Gap of a frustration-free condensate with 4 modes

N bosons with annihilators a, b, c, d have the Hamiltonian H/N, where H = 3B₁†B₁ + 3B₂†B₂ + 2B₃†B₃ + 3B₄†B₄ + B₅†B₅ and
B₁ = ab − bc
B₂ = ab − 2c²
B₃ = 2ac − bc
B₄ = ad − cd
B₅ = bd − 2cd
Bound the least nonzero level Δ as N → ∞.

All bounds are rounded outwards (lower ones down, upper ones up). The percentage width comes from the printed bounds.

H is a sum of positive terms hᵢⱼ, one for each pair of particles. On monomials in the creation operators it acts by differentiation, and is an integer matrix. It conserves n(d). Two particles: H = [[6,0,−3,−12], [0,8,−4,0], [−3,−4,5,0], [−6,0,0,24]] on ab,ac,bc,c²; H = [[3,0,−3], [0,1,−2], [−3,−2,7]] on ad,bd,cd; and H = 0 on any other pair. So a pair term has norm at most 27.427.

Upper bounds. A condensate φ on which every B vanishes has zero energy. Move one boson to an eigenvector of the weighted sum of ∇B∇Bᵀ/|φ|². That state is an eigenstate of H/N up to an error of order 1/√N, so each nonzero eigenvalue x is at least Δ. A search for condensates with low x gave these examples. By amplitudes a:b:c:d,
0:1:0:0 has [[6,0,−3,0], [0,0,0,0], [−3,0,5,0], [0,0,0,1]], x(x − 1)(x² − 11x + 21) = 0, so Δ ≤ 1.
0:0:0:1 has [[3,0,−3,0], [0,1,−2,0], [−3,−2,7,0], [0,0,0,0]], x²(x − 2)(x − 9) = 0, so Δ ≤ 2.
1:2:1:0 has [[32,2,−36,0], [2,5,−12,0], [−36,−12,60,0], [0,0,0,0]]/6, x²(6x² − 97x + 156) = 0, so Δ ≤ (97 − √5665)/12 ≤ 1.812.
6:12:6:1 has [[1155,72,−1299,0], [72,181,−434,0], [−1299,−434,2167,0], [0,0,0,0]]/217, x²(47089x² − 760151x + 1223226) = 0, so Δ ≤ 1.813.
1:2:1:1 has [[35,2,−39,0], [2,6,−14,0], [−39,−14,67,0], [0,0,0,0]]/7, x²(49x² − 756x + 1236) = 0, so Δ ≤ (54 − 4√105)/7 ≤ 1.859.
1:2:1:2 has [[44,2,−48,0], [2,9,−20,0], [−48,−20,88,0], [0,0,0,0]]/10, x²(50x² − 705x + 1176) = 0, so Δ ≤ 1.934.

Lower bounds. H² sums products of pair terms that coincide (≥ 0), share one particle (T) or are disjoint (R ≥ 0). If T + tR ≥ κH for n particles and some fixed t, averaging over the n-subsets of N particles gives T + tR(n − 3)/(N − 3) ≥ κH(N − 2)/(n − 2). For large N the left side is at most H², so Δ ≥ κ/(n − 2). For n = 3, κ is the least generalized eigenvalue away from the zero mode. On the classes of connected states on which H acts:
a²b,a²c,ab²,abc,ac²,b²c,bc²,c³: H = [[12,0,0,−3,−12,0,0,0], [0,16,0,−4,0,0,0,0], [0,0,12,0,0,−6,−12,0], [−6,−8,0,19,0,−8,−6,−36], [−12,0,0,0,40,0,−8,0], [0,0,−6,−4,0,10,0,0], [0,0,−12,−3,−8,0,34,0], [0,0,0,−6,0,0,0,72]], T = [[72,0,0,−60,−264,24,114,108], [0,128,0,−88,0,32,24,144], [0,0,90,48,96,−66,−192,0], [−120,−176,96,430,60,−128,−252,−2196], [−264,0,96,30,1000,0,−488,0], [24,32,−66,−64,0,68,60,144], [114,24,−192,−126,−488,60,634,0], [36,48,0,−366,0,48,0,3456]], κ = −6.743
a²d,abd,acd,b²d,bcd,c²d: H = [[6,0,−3,0,0,0], [0,10,−2,0,−6,−12], [−6,−2,18,0,−4,−6], [0,0,0,2,−2,0], [0,−6,−4,−4,13,−4], [0,−6,−3,0,−2,38]], T = [[18,0,−42,0,12,18], [0,72,8,12,−43,−180], [−84,8,220,16,−54,−236], [0,6,8,2,−14,8], [24,−43,−54,−28,120,−112], [18,−90,−118,8,−56,770]], 518κ⁵ − 20290κ⁴ + 231609κ³ − 703219κ² − 903750κ + 1484568 = 0, κ = −1.612
ad²,bd²,cd²: H = [[6,0,−6], [0,2,−4], [−6,−4,14]], T = [[36,12,−60], [12,10,−32], [−60,−32,124]], (κ − 2)(κ − 9) = 0, κ = 2
That proves nothing.
For n = 4, t = 1, κ is the least generalized eigenvalue away from the zero mode. On the classes of connected states on which H acts:
the 13 states connected to a³b: κ = −5.716
the 10 states connected to a³d: κ = −1.997
a²d²,abd²,acd²,b²d²,bcd²,c²d²: H = [[12,0,−6,0,0,0], [0,14,−4,0,−9,−12], [−12,−4,28,0,−4,−12], [0,0,0,4,−4,0], [0,−9,−4,−8,21,−8], [0,−6,−6,0,−4,52]], T + R = [[144,12,−180,0,24,72], [24,202,−40,48,−158,−312], [−360,−40,720,32,−72,−760], [0,24,16,28,−68,32], [48,−158,−72,−136,418,−400], [72,−156,−380,32,−200,1984]], κ = 1.281
ad³,bd³,cd³: H = [[9,0,−9], [0,3,−6], [−9,−6,21]], T + R = [[108,36,−180], [36,30,−96], [−180,−96,372]], (κ − 4)(κ − 18) = 0, κ = 4
That proves nothing.

Lower bounds on Δ as n grows. Knabe's version uses only the n-particle gap ε and the pair term's norm, and the other columns are κ/(n − 2):
n | largest matrix | gap ε of H ≥ | Knabe (ε − 27.427)/(n − 2) | t = 0 | t = 1 | t = 100 | seconds
3 | 8 | 2.895 | none | fails (≈ −6.7) | fails (≈ −6.7) | fails (≈ −6.7) | 0.02
4 | 13 | 3.584 | none | fails (≈ −3.0) | fails (≈ −2.9) | fails (≈ −2.5) | 0.02
5 | 19 | 4.225 | none | fails (≈ −1.8) | fails (≈ −1.6) | fails (≈ −1.0) | 0.02
7 | 34 | 5.573 | none | fails (≈ −0.91) | fails (≈ −0.68) | 0.112 | 0.05
10 | 64 | 7.884 | none | fails (≈ −0.44) | fails (≈ −0.13) | 0.844 | 0.09
15 | 134 | 12.42 | none | fails (≈ −0.16) | 0.346 | 0.973 | 0.3
25 | 349 | 22.55 | none | 0.0135 | 0.728 | 0.9929 | 4

So 0.9929 ≤ Δ ≤ 1, a width of 0.71% of the upper bound. A worst state (uncertified) at n = 25, t = 100 has mean composition ≈0:96:≈0:4%, against 0:100:0:0% for the best condensate above.